Testing 13 moments of four fermion modes

The c are fermion operators, and n = c†c. Does any state have these means?
  (a) ⟨n₁⟩ = 0.5, ⟨n₂⟩ = 0.4, ⟨n₃⟩ = 0.6, ⟨n₄⟩ = 0.4, ⟨n₁n₃⟩ = 0.2, ⟨n₂n₃⟩ = 0.1, ⟨n₃n₄⟩ = 0.4, ⟨c†₁c₂⟩ = 0.2, ⟨c†₁c₄⟩ = 0.2, ⟨c†₂c₄⟩ = 0.2, ⟨n₃c†₁c₂⟩ = 0.1, ⟨n₃c†₁c₄⟩ = 0.2, ⟨n₃c†₂c₄⟩ = 0
  (b) ⟨n₁⟩ = 0.42, ⟨n₂⟩ = 0.48, ⟨n₃⟩ = 0.52, ⟨n₄⟩ = 0.58, ⟨n₁n₃⟩ = 0.02, ⟨n₂n₃⟩ = 0.32, ⟨n₃n₄⟩ = 0.18, ⟨c†₁c₂⟩ = 0.24, ⟨c†₁c₄⟩ = 0.02, ⟨c†₂c₄⟩ = −0.4, ⟨n₃c†₁c₂⟩ = 0.08, ⟨n₃c†₁c₄⟩ = −0.06, ⟨n₃c†₂c₄⟩ = −0.24
  (c) ⟨n₁⟩ = 0.45, ⟨n₂⟩ = 0.55, ⟨n₃⟩ = 0.7, ⟨n₄⟩ = 0.3, ⟨n₁n₃⟩ = 0.2, ⟨n₂n₃⟩ = 0.45, ⟨n₃n₄⟩ = 0.05, ⟨c†₁c₂⟩ = −0.2, ⟨c†₁c₄⟩ = −0.15, ⟨c†₂c₄⟩ = 0.25, ⟨n₃c†₁c₂⟩ = −0.3, ⟨n₃c†₁c₄⟩ = −0.1, ⟨n₃c†₂c₄⟩ = 0.15
  (d) ⟨n₁⟩ = 0.8, ⟨n₂⟩ = 0, ⟨n₃⟩ = 0.45, ⟨n₄⟩ = 0.55, ⟨n₁n₃⟩ = 0.4, ⟨n₂n₃⟩ = 0, ⟨n₃n₄⟩ = 0.45, ⟨c†₁c₂⟩ = −0.25, ⟨c†₁c₄⟩ = 0.25, ⟨c†₂c₄⟩ = 0.15, ⟨n₃c†₁c₂⟩ = −0.2, ⟨n₃c†₁c₄⟩ = 0, ⟨n₃c†₂c₄⟩ = 0.3

(a) For A = x₁·c†₁c†₃ + x₂·c†₂c†₃ + x₃·c†₃c†₄ with real x, every state has ⟨A†A⟩ = xᵀMx ≥ 0 (the Q condition). Here Mᵢⱼ is the real part of ⟨Oᵢ†Oⱼ⟩, for the operators O in A. The given means are real, so the adjoint of each operator has the same mean:
  M₁₁ = 1 − ⟨n₁⟩ − ⟨n₃⟩ + ⟨n₁n₃⟩; M₁₂ = −⟨c†₁c₂⟩ + ⟨n₃c†₁c₂⟩; M₁₃ = ⟨c†₁c₄⟩ − ⟨n₃c†₁c₄⟩
  M₂₂ = 1 − ⟨n₂⟩ − ⟨n₃⟩ + ⟨n₂n₃⟩; M₂₃ = ⟨c†₂c₄⟩ − ⟨n₃c†₂c₄⟩
  M₃₃ = 1 − ⟨n₃⟩ − ⟨n₄⟩ + ⟨n₃n₄⟩
With the given numbers, M = [[0.1, −0.1, 0], [−0.1, 0.1, 0.2], [0, 0.2, 0.4]]. No principal 2 × 2 minor is negative. Completing squares,
  10xᵀMx = (x₁ − x₂)² + (x₂ + 2x₃)² − x₂².

The squared forms are independent, so a negative coefficient makes xᵀMx negative for some x, and no state has these means. For example, A = c†₁c†₃ + 2c†₂c†₃ − c†₃c†₄ demands 6 − ⟨n₁⟩ − 4⟨n₂⟩ − 6⟨n₃⟩ − ⟨n₄⟩ − 4⟨c†₁c₂⟩ − 2⟨c†₁c₄⟩ − 4⟨c†₂c₄⟩ + ⟨n₁n₃⟩ + 4⟨n₂n₃⟩ + ⟨n₃n₄⟩ + 4⟨n₃c†₁c₂⟩ + 2⟨n₃c†₁c₄⟩ + 4⟨n₃c†₂c₄⟩ ≥ 0, but 6 − 0.5 − 4·0.4 − 6·0.6 − 0.4 − 4·0.2 − 2·0.2 − 4·0.2 + 0.2 + 4·0.1 + 0.4 + 4·0.1 + 2·0.2 = −0.3.

(b) With the given numbers, M = [[0.08, −0.16, 0.08], [−0.16, 0.32, −0.16], [0.08, −0.16, 0.08]]. Completing squares,
  25xᵀMx = 2(x₁ − 2x₂ + x₃)².

No square has a negative coefficient, which proves nothing by itself. But the means are those of −2|1100⟩ + |1010⟩ + 4|1001⟩ + 4|0110⟩ + 2|0101⟩ + 3|0011⟩ (created in the order of the modes), of squared norm 50.

(c) With the given numbers, M = [[0.05, −0.1, −0.05], [−0.1, 0.2, 0.1], [−0.05, 0.1, 0.05]]. Completing squares,
  20xᵀMx = (x₁ − 2x₂ − x₃)².

The means pass, and are those of |1100⟩ − 2|1010⟩ + 2|1001⟩ + 3|0110⟩ + |0101⟩ − |0011⟩, of squared norm 20.

(d) With the given numbers, M = [[0.15, 0.05, 0.25], [0.05, 0.55, −0.15], [0.25, −0.15, 0.45]]. Completing squares,
  20xᵀMx = (1/3)(3x₁ + x₂ + 5x₃)² + (2/3)(−7x₂ + x₃)² − 22x₂².

No state has these means: A = 3c†₁c†₃ − c†₂c†₃ − 2c†₃c†₄ demands 14 − 9⟨n₁⟩ − ⟨n₂⟩ − 14⟨n₃⟩ − 4⟨n₄⟩ + 6⟨c†₁c₂⟩ − 12⟨c†₁c₄⟩ + 4⟨c†₂c₄⟩ + 9⟨n₁n₃⟩ + ⟨n₂n₃⟩ + 4⟨n₃n₄⟩ − 6⟨n₃c†₁c₂⟩ + 12⟨n₃c†₁c₄⟩ − 4⟨n₃c†₂c₄⟩ ≥ 0, but 14 − 9·0.8 − 14·0.45 − 4·0.55 + 6·(−0.25) − 12·0.25 + 4·0.15 + 9·0.4 + 4·0.45 − 6·(−0.2) − 4·0.3 = −0.2.